Ten quantum particles joined as a tree with five leaves: bounds from springs

Ten distinguishable particles of mass 1 move in the two-dimensional continuum at zero total momentum. They are bonded along 1–2, 1–3, 1–7, 2–8, 3–4, 3–5, 3–6, 8–9, 9–10, and H = Σpᵢ²/2mᵢ + Σ_bonds v(r), with ħ = 1. Bound the ground-state energy E for v = −1/r and v = r.

Bounds are rounded outwards (lower ones down, upper ones up), and the constants in their formulas in the safe direction. Percentages come from the printed numbers.

If the kinetic energy is at least Σap², with each p conjugate to its bond, then E is at least the sum of the lowest levels e(a) of ap² + v. The naive split divides each particle's 1/2m equally among its bonds. Any springs kr²/2 on the bonds give a split that wastes nothing: if their ground state has ⟨r²⟩ = D on a bond, then a = kD²/2 and p = Σₗ⟨rₗ·r⟩pₗ/⟨r²⟩ (optimized Hall–Post). In the tables D, a and e are rounded down in turn, and sums count each bond of a row. For k = 1 the normal modes' z = ω² solve (z − 1)³(z⁶ − 15z⁵ + 84z⁴ − 216z³ + 248z² − 100z + 10) = 0, and are 0.147, 0.509, 1, 1, 1, 2.11, 3.18, 3.78, 5.28, so Σω = ΣD ≈ 11.57.
bonds | naive a | D | a
1–2 | 1/6 + 1/4 = 5/12 | 1.23672 | 0.76473
1–3 | 1/6 + 1/8 = 7/24 | 1.17340 | 0.68843
1–7 | 1/6 + 1/2 = 2/3 | 1.32236 | 0.87431
2–8 | 1/4 + 1/4 = 1/2 | 1.27715 | 0.81555
3–4, 3–5, 3–6 | 1/8 + 1/2 = 5/8 | 1.30420 | 0.85046
8–9 | 1/4 + 1/4 = 1/2 | 1.29242 | 0.83517
9–10 | 1/4 + 1/2 = 3/4 | 1.35795 | 0.92201

For v = −1/r, scaling gives e(a) = −1/a. The best springs obey k ∝ 1/D^(3/2), solved by iteration (0.1 s) and rounded.
bond | naive e | e at k = 1 | tuned k | D | a | e
1–2 | −2.4000 | −1.3077 | 0.85 | 1.3497 | 0.7742 | −1.2917
1–3 | −3.4286 | −1.4526 | 1 | 1.2110 | 0.7332 | −1.3639
1–7 | −1.5000 | −1.1438 | 0.64 | 1.6319 | 0.8521 | −1.1736
2–8 | −2.0000 | −1.2262 | 0.74 | 1.4823 | 0.8129 | −1.2302
3–4 (×3) | −1.6000 | −1.1759 | 0.67 | 1.5833 | 0.8397 | −1.1910
8–9 | −2.0000 | −1.1974 | 0.67 | 1.5817 | 0.8380 | −1.1934
9–10 | −1.3334 | −1.0846 | 0.52 | 1.8703 | 0.9094 | −1.0997
Summing over bonds gives E ≥ −17.4620 (naive), −10.9400 (k = 1) and −10.9255 (tuned k). Parabolas α + 0.316 kr²/2 that touch v lie above it, so envelope theory gives Σα + Σω ≤ −8.1917 + 9.7145 × √0.316, and E ≤ −2.7308. A Gaussian with variances sD has ⟨H⟩ ≤ 2.4287/s − 9.1292/√s, so E ≤ −8.5788 at s = 0.283. Write it as exp(−ρ²/4s). Any function of this hyperradius ρ sees at most −0.53972∇² − 37.091/ρ in 18 dimensions, the operator that reproduces those terms, so E ≤ −8.8200. On a tree, a product of two-body ground states has no cross terms, so E ≤ 9 e(1) ≤ −9.0000.
Thus −10.9255 ≤ E ≤ −9.0000. Relative to the best upper bound, the three splits fall short by 94%, 22% and 21%, and the envelope misses by 70%. Tuning the springs closes under 1% of the gap left at k = 1.

For v = r, scaling gives e(a) ≥ 1.73721 a^(1/3). The best springs obey k ∝ 1/√D, solved by iteration (0.1 s) and rounded.
bond | naive e | e at k = 1 | tuned k | D | a | e
1–2 | 1.297 | 1.58862 | 0.97 | 1.25670 | 0.76595 | 1.58947
1–3 | 1.152 | 1.53393 | 1 | 1.17964 | 0.69577 | 1.53936
1–7 | 1.517 | 1.66114 | 0.93 | 1.36854 | 0.87089 | 1.65897
2–8 | 1.378 | 1.62306 | 0.95 | 1.30982 | 0.81492 | 1.62264
3–4 (×3) | 1.485 | 1.64590 | 0.94 | 1.34397 | 0.84894 | 1.64491
8–9 | 1.378 | 1.63597 | 0.94 | 1.33342 | 0.83566 | 1.63629
9–10 | 1.578 | 1.69082 | 0.91 | 1.42234 | 0.92048 | 1.68988
Summing over bonds gives E ≥ 12.755 (naive), 14.67124 (k = 1) and 14.67134 (tuned k). Parabolas α + 0.894 kr²/2 that touch v lie above it, so envelope theory gives Σα + Σω ≤ 5.321 + 11.254 × √0.894, and E ≤ 15.962. A Gaussian with variances sD has ⟨H⟩ ≤ 2.8134/s + 12.968 √s, so E ≤ 14.727 at s = 0.573. Functions of its hyperradius see at most −0.62520∇² + 3.0994 ρ in 18 dimensions, so E ≤ 14.718. On a tree, a product of two-body ground states has no cross terms, so E ≤ 9 e(1) ≤ 15.635, as e(1) ≤ 1.73722.
Thus 14.67134 ≤ E ≤ 14.718. Relative to the best upper bound, the three splits fall short by 13%, 0.32% and 0.32%, and the envelope misses by 8.5%. Tuning the springs closes under 1% of the gap left at k = 1.